Ising model on the hcp lattice, with J₁, J₁′, J₃, J₄, J₄′ and J₅

The infinite hcp lattice consists of the integer points (x, y, z) with x − y ≡ 0 mod 3 for even z and x − y ≡ 1 mod 3 for odd z, with metric R² = x² + xy + y² + 2z². Each site has a spin σ = ±1, and H = Σ J σᵢσⱼ, counting each pair once, with couplings labelled by symmetry class.

class | R² | example | pairs per site
1 | 3 | (0,0,0) to (1,1,0), Δz = 0 | 3
1′ | 3 | (0,0,0) to (1,0,1), Δz = ±1 | 3
3 | 8 | (0,0,0) to (0,0,2) | 1
4 | 9 | (0,0,0) to (2,1,1), Δz = ±1 | 6
4′ | 9 | (0,0,0) to (3,0,0), Δz = 0 | 3
5 | 11 | (0,0,0) to (1,1,2) | 6

Bound the ground-state energy per site, E₀, for (J₁, J₁′, J₃, J₄, J₄′, J₅) = (4, −1, 1, 1, −2, −1), (−12, 13, 4, −4, 3, 1), (4, −3, 1, 1, −1, 1) and (4, −1, 1, 1, 1, 2).

With spatial averages C = ⟨σᵢσⱼ⟩, the energy per site is E = 3J₁C₁ + 3J₁′C₁′ + J₃C₃ + 6J₄C₄ + 3J₄′C₄′ + 6J₅C₅. An inequality that holds in every state of a small cluster can be averaged over all the cluster's symmetry images. That makes it a linear constraint on these moments in any configuration, periodic or not. Below, a, b, c, … are the values on a cluster's sites, in order, and brackets give the classes of their pairs. Each step adds a constraint that the last optimum violates, and minimizes E again. The steps were picked from a wider search, with the final certificate known.

For (4, −1, 1, 1, −2, −1), E = 12C₁ − 3C₁′ + C₃ + 6C₄ − 6C₄′ − 6C₅. Term by term, E ≥ −34 at the moments (C₁, C₁′, C₃, C₄, C₄′, C₅) = (−1, 1, −1, −1, 1, 1).
On the equilateral triangle a (0,0,0), b (1,1,0), c (−1,2,0) [all pairs in class 1], ⟨(a+b+c)²⟩ = 3 + 6C₁ ≥ 1, as the sum is odd, so L₁ = 1 + 3C₁ ≥ 0. It was −2 at the last optimum; now linear programming gives E ≥ −26 at (−1/3, 1, −1, −1, 1, 1).
On the triangle a (0,0,0), b (0,3,0), c (1,0,1) [ac in class 1′; bc in 4; ab in 4′], (b+c−a)² ≥ 1 gives L₂ = 1 − C₁′ + C₄ − C₄′ ≥ 0. It was −2; now E ≥ −20 at (−1/3, −1, −1, −1, 1, 1).
On (0,0,0), (−1,2,0), (1,1,2) [ab in 1; ac, bc in 5], (a+b−c)² ≥ 1 gives L₃ = 1 + C₁ − 2C₅ ≥ 0. It was −4/3; now E ≥ −16 at (−1/3, −1, −1, −1, 1, 1/3).
On (0,0,0), (2,1,1), (0,0,2) [ac in 3; ab, bc in 4], (a+b+c)² ≥ 1 gives L₄ = 1 + C₃ + 2C₄ ≥ 0. It was −2; now E ≥ −14 at (−1/3, −1, 1, −1, 1, 1/3).
On (0,0,0), (1,1,0), (1,0,1) [ab in 1; ac, bc in 1′], (a+b+c)² ≥ 1 gives L₅ = 1 + C₁ + 2C₁′ ≥ 0. It was −4/3; now E ≥ −40/3 at (−1/3, −1/3, −1/3, −1/3, 1, 1/3).
On a (1,0,−1), b (1,1,0), c (2,2,0), d (0,3,0), e (1,0,1) [bc, bd, cd in 1; ab, be in 1′; ae in 3; ac, ad, ce, de in 4], ⟨(a+b+c+d+e)²⟩ = 5 + 6C₁ + 4C₁′ + 2C₃ + 8C₄ ≥ 1, so L₆ = 2 + 3C₁ + 2C₁′ + C₃ + 4C₄ ≥ 0. It was −4/3; now E ≥ −13 at (−1/3, 0, −1, 0, 1, 1/3).
The certificate is E + 13 = (11/4)L₁ + (7/2)L₂ + 3L₃ + (3/4)L₄ + (1/4)L₆ + (5/2)(1 − C₄′), in which no term is negative. From above, a search of periodic cells suggests σ = −1 only where 4x + 3z ≡ 0, 2, 4, 7, 9, 11 mod 12 (12-site cell). Per cell 24 of 36, 18 of 36, 12 of 12, 36 of 72, 0 of 36 and 24 of 72 pairs are antiparallel, which matches the optimum, so E₀ = −13.
Relative to the ordering energy (a uniformly random configuration’s energy minus this one’s), 13, the gap went 162%, 100%, 54%, 23%, 7.7%, 2.6%, 0, and dropping one constraint reopens it to 38% (L₁), 54% (L₂), 31% (L₃) or 2.6% (L₆). Dropping just L₄ costs nothing. For general couplings the multipliers are (4J₁ − 3J₁′ + 2J₃ − 6J₄ + 4J₅)/4 on L₁, (6J₄ − 3J₁′ − 2J₃)/2 on L₂, −3J₅ on L₃, (6J₃ − 3J₁′ − 6J₄)/4 on L₄, (3J₁′ − 2J₃ + 6J₄)/4 on L₆ and (3J₁′ + 2J₃ − 6J₄ − 6J₄′)/2 on (1 − C₄′). Varying J₃ alone, the proof holds for 1/2 ≤ J₃ ≤ 3/2. Below 1/2 the structure is beaten by σ = −1 only where 2x − z ≡ 0, 2, 5 mod 6 (6-site cell), with moments (−1/3, −1/9, −1/3, −1/9, 1, 1/3).

For (−12, 13, 4, −4, 3, 1), E = −36C₁ + 39C₁′ + 4C₃ − 24C₄ + 9C₄′ + 6C₅. With L₁ to L₆, E ≥ −118 at (1, −1, −1, 1, −1, −1).
On (0,0,0), (1,1,0), (0,−1,1) [ab in 1; ac in 1′; bc in 4], (a−b+c)² ≥ 1 gives L₇ = 1 − C₁ + C₁′ − C₄ ≥ 0. It was −2; now E ≥ −62 at (1, −1, 1, −1, −1, −1).
On (0,0,0), (3,0,0), (1,1,0) [ac, bc in 1; ab in 4′], (a+b−c)² ≥ 1 gives L₈ = 1 − 2C₁ + C₄′ ≥ 0. It was −2; now E ≥ −51 at (1/3, −2/3, −1, 0, −1/3, −1).
On (0,0,0), (1,0,1), (1,1,2) [ab, bc in 1′; ac in 5], (a+b+c)² ≥ 1 gives L₉ = 1 + 2C₁′ + C₅ ≥ 0. It was −4/3; now E ≥ −89/2 at (0, −1/2, −1, 1/2, −1, 0).
On (0,0,0), (1,0,1), (0,0,2) [ab, bc in 1′; ac in 3], (a+b+c)² ≥ 1 gives L₁₀ = 1 + 2C₁′ + C₃ ≥ 0. It was −1; now E ≥ −43 at (0, 0, −1, 1, −1, −1).
On (−1,2,0), (2,1,1), (0,0,2) [ab, bc in 4; ac in 5], (a−b+c)² ≥ 1 gives L₁₁ = 1 − 2C₄ + C₅ ≥ 0. It was −2; now E ≥ −81/2 at (0, −1/2, 0, 1/2, −1, 0).
On (0,0,0), (3,0,0), (0,3,0) [all pairs in class 4′], (a+b+c)² ≥ 1 gives L₁₂ = 1 + 3C₄′ ≥ 0. It was −2; now E ≥ −118/3 at (1/3, −1/3, −1/3, 1/3, −1/3, −1/3).
On a (0,0,0), b (3,0,0), c (1,0,1), d (0,2,1), e (2,−1,2) [cd in 1; ac, ce in 1′; ad, bc in a further class 2, with R² = 6; bd, de in 4; ab in 4′; ae, be in 5], ⟨(a+b+c−d+e)²⟩ = 5 − 2C₁ + 4C₁′ − 4C₄ + 2C₄′ + 4C₅ ≥ 1, so L₁₃ = 2 − C₁ + 2C₁′ − 2C₄ + C₄′ + 2C₅ ≥ 0. It was −2/3; now E ≥ −77/2 at (1/3, −1/2, 0, 1/6, −1/3, 0).
The certificate is E + 77/2 = (43/2)L₇ + (53/8)L₈ + (7/2)L₉ + 4L₁₀ + (3/8)L₁₂ + (5/4)L₁₃. Take σ = −1 only where 2x − 2y − z ≡ 0, 1, 2, 7 mod 8 (8-site cell). Per cell 8 of 24, 18 of 24, 4 of 8, 20 of 48, 16 of 24 and 24 of 48 pairs are antiparallel, which matches the optimum, so E₀ = −77/2.
Relative to the ordering energy, 77/2, the gap went 206%, 61%, 32%, 16%, 12%, 5.2%, 2.2%, 0, and dropping one constraint reopens it to 108% (L₇), 23% (L₈), 14% (L₉), 12% (L₁₀), 0.78% (L₁₂) or 2.2% (L₁₃). As C₁ = 1/3 − (1/2)L₈ + (1/6)L₁₂, any configuration within ε of E₀ has 1/3 − (4/53)ε ≤ C₁ ≤ 1/3 + (4/9)ε.

For (4, −3, 1, 1, −1, 1), E = 12C₁ − 9C₁′ + C₃ + 6C₄ − 3C₄′ + 6C₅. With L₁ to L₁₃, E ≥ −61/3 at (−1/3, 1, −1/3, −1/3, −1/3, −1).
On the sites of L₉, (a−b+c)² ≥ 1 gives L₁₄ = 1 − 2C₁′ + C₅ ≥ 0. It was −2; now E ≥ −14 at (−1/3, 0, −1, 0, 1, −1).
On the sites of L₃, (a+b+c)² ≥ 1 gives L₁₅ = 1 + C₁ + 2C₅ ≥ 0. It was −4/3; now E ≥ −37/3 at (−1/3, 1/3, −1/3, −1/3, 1/3, −1/3).
On a (0,0,0), b (1,1,0), c (1,0,1), d (2,−1,2), e (0,0,2) [ab, de in 1; ac, bc, cd, ce in 1′; ae in 3; ad, bd, be in 5], ⟨(a+b−c+d+e)²⟩ = 5 + 4C₁ − 8C₁′ + 2C₃ + 6C₅ ≥ 1, so L₁₆ = 2 + 2C₁ − 4C₁′ + C₃ + 3C₅ ≥ 0. It was −4/3; now E ≥ −12 at (−1/3, 1/3, 1, −2/3, 0, −1/3).
On (0,0,0), (−1,2,0), (2,1,1) [ab in 1; ac, bc in 4], (a+b+c)² ≥ 1 gives L₁₇ = 1 + C₁ + 2C₄ ≥ 0. It was −2/3; now E ≥ −11 at (−1/3, 1/3, 1, −1/3, 1/3, −1/3).
The certificate is E + 11 = (9/4)L₁ + 3L₂ + (3/4)L₁₅ + (3/2)L₁₆ + (3/2)L₁₇ + (1/2)(1 − C₃). Take σ = −1 only where y ≡ 0, 1 mod 4 (8-site cell). Per cell 16 of 24, 8 of 24, 0 of 8, 32 of 48, 8 of 24 and 32 of 48 pairs are antiparallel, which matches the optimum, so E₀ = −11.
Relative to the ordering energy, 11, the gap went 85%, 27%, 12%, 9.1%, 0, and dropping one constraint reopens it to 41% (L₁), 18% (L₂), 7.3% (L₁₅), 12% (L₁₆) or 9.1% (L₁₇). The simpler choice of σ = −1 only where y ≡ 0 mod 3 (6-site cell) has moments (−1/3, 1/9, 1, 1/9, 1, −1/3), so the certificate's nonzero terms are L₁₆ = 8/9 and L₁₇ = 8/9, and it lies (3/2)·(8/9) + (3/2)·(8/9) = 8/3 above the lower bound.

For (4, −1, 1, 1, 1, 2), E = 12C₁ − 3C₁′ + C₃ + 6C₄ + 3C₄′ + 12C₅. With L₁ to L₁₇, E ≥ −101/9 at (−1/3, 1/9, 1/9, −1/3, −1/3, −1/3).
On a (0,0,0), b (−2,1,0), c (1,1,0), d (−1,2,0), e (0,0,2) [ab, ac, ad, bd, cd in 1; ae in 3; bc in 4′; be, ce, de in 5], ⟨(a+b+c+d+e)²⟩ = 5 + 10C₁ + 2C₃ + 2C₄′ + 6C₅ ≥ 1, so L₁₈ = 2 + 5C₁ + C₃ + C₄′ + 3C₅ ≥ 0. It was −8/9; now E ≥ −11 at (−1/3, 1/3, 1, −1/3, −1/3, −1/3).
On a (0,0,0), b (3,0,0), c (1,0,1), d (2,−1,2), e (1,1,2) [de in 1; ac, cd, ce in 1′; bc in 2; ab in 4′; ad, ae, bd, be in 5], ⟨(a+b−c+d+e)²⟩ = 5 + 2C₁ − 6C₁′ + 2C₄′ + 8C₅ − 2C₂ ≥ 1, so 2 + C₁ − 3C₁′ + C₄′ + 4C₅ − C₂ ≥ 0. On a (0,0,0), b (3,0,0), c (0,2,1), d (2,−1,2), e (1,1,2) [de in 1; ce in 1′; ac in 2; bc, cd in 4; ab in 4′; ad, ae, bd, be in 5], ⟨(a+b+c+d+e)²⟩ = 5 + 2C₁ + 2C₁′ + 4C₄ + 2C₄′ + 8C₅ + 2C₂ ≥ 1, so 2 + C₁ + C₁′ + 2C₄ + C₄′ + 4C₅ + C₂ ≥ 0. Adding these two cancels C₂ and leaves 4 + 2C₁ − 2C₁′ + 2C₄ + 2C₄′ + 8C₅ ≥ 0, or L₁₉ = 2 + C₁ − C₁′ + C₄ + C₄′ + 4C₅ ≥ 0. It was −2/3; now E ≥ −143/15 at (−1/3, 1/5, 7/15, −1/3, 1/5, −1/3).
On a (2,−1,0), b (0,0,0), c (3,0,0), d (1,1,0), e (−1,2,0), f (2,2,0), g (0,3,0), k (1,0,1), l (2,1,1), m (0,2,1), o (1,1,2), add these lines, whose means follow the arrows:
  3(ab + ac + be + cf + eg + fg) + 2(ad + bd + cd + de + df + dg) → 30C₁
  −(ak + bk + cl + em + fl + gm) → −6C₁′
  4do → 4C₃
  am + bl + cm + el + fk + gk → 6C₄
  ae + af + bc + bg + cg + ef → 6C₄′
  4(ao + bo + co + eo + fo + go) → 24C₅
Over 2¹¹ states the least sum is −16, so L₂₀ = 8 + 15C₁ − 3C₁′ + 2C₃ + 3C₄ + 3C₄′ + 12C₅ ≥ 0. It was −16/15; now E ≥ −9 at (−1/3, 3/7, 1, −1/3, −1/3, −1/7).
The certificate is E + 9 = (1/2)L₁ + (3/2)L₁₇ + (3/2)L₁₉ + (1/2)L₂₀. Take σ = −1 only where x + y ≡ 0 mod 2 (4-site cell, B19 order). Per cell 8 of 12, 8 of 12, 0 of 4, 16 of 24, 8 of 12 and 16 of 24 pairs are antiparallel, and the moments are (−1/3, −1/3, 1, −1/3, −1/3, −1/3), so E₀ = −9.
Relative to the ordering energy, 9, the gap went 25%, 22%, 5.9%, 0, and dropping one constraint reopens it to 14% (L₁₇), 13% (L₁₉) or 5.9% (L₂₀). Dropping just L₁ costs nothing. The simpler choice of σ = −1 only where z ≡ 0 mod 2 (2-site cell) has moments (1, −1, 1, −1, 1, 1), so the certificate's nonzero terms are L₁ = 4, L₁₉ = 8 and L₂₀ = 40, and it lies (1/2)·4 + (3/2)·8 + (1/2)·40 = 34 above the lower bound.

The searches whose results were kept took 1 s.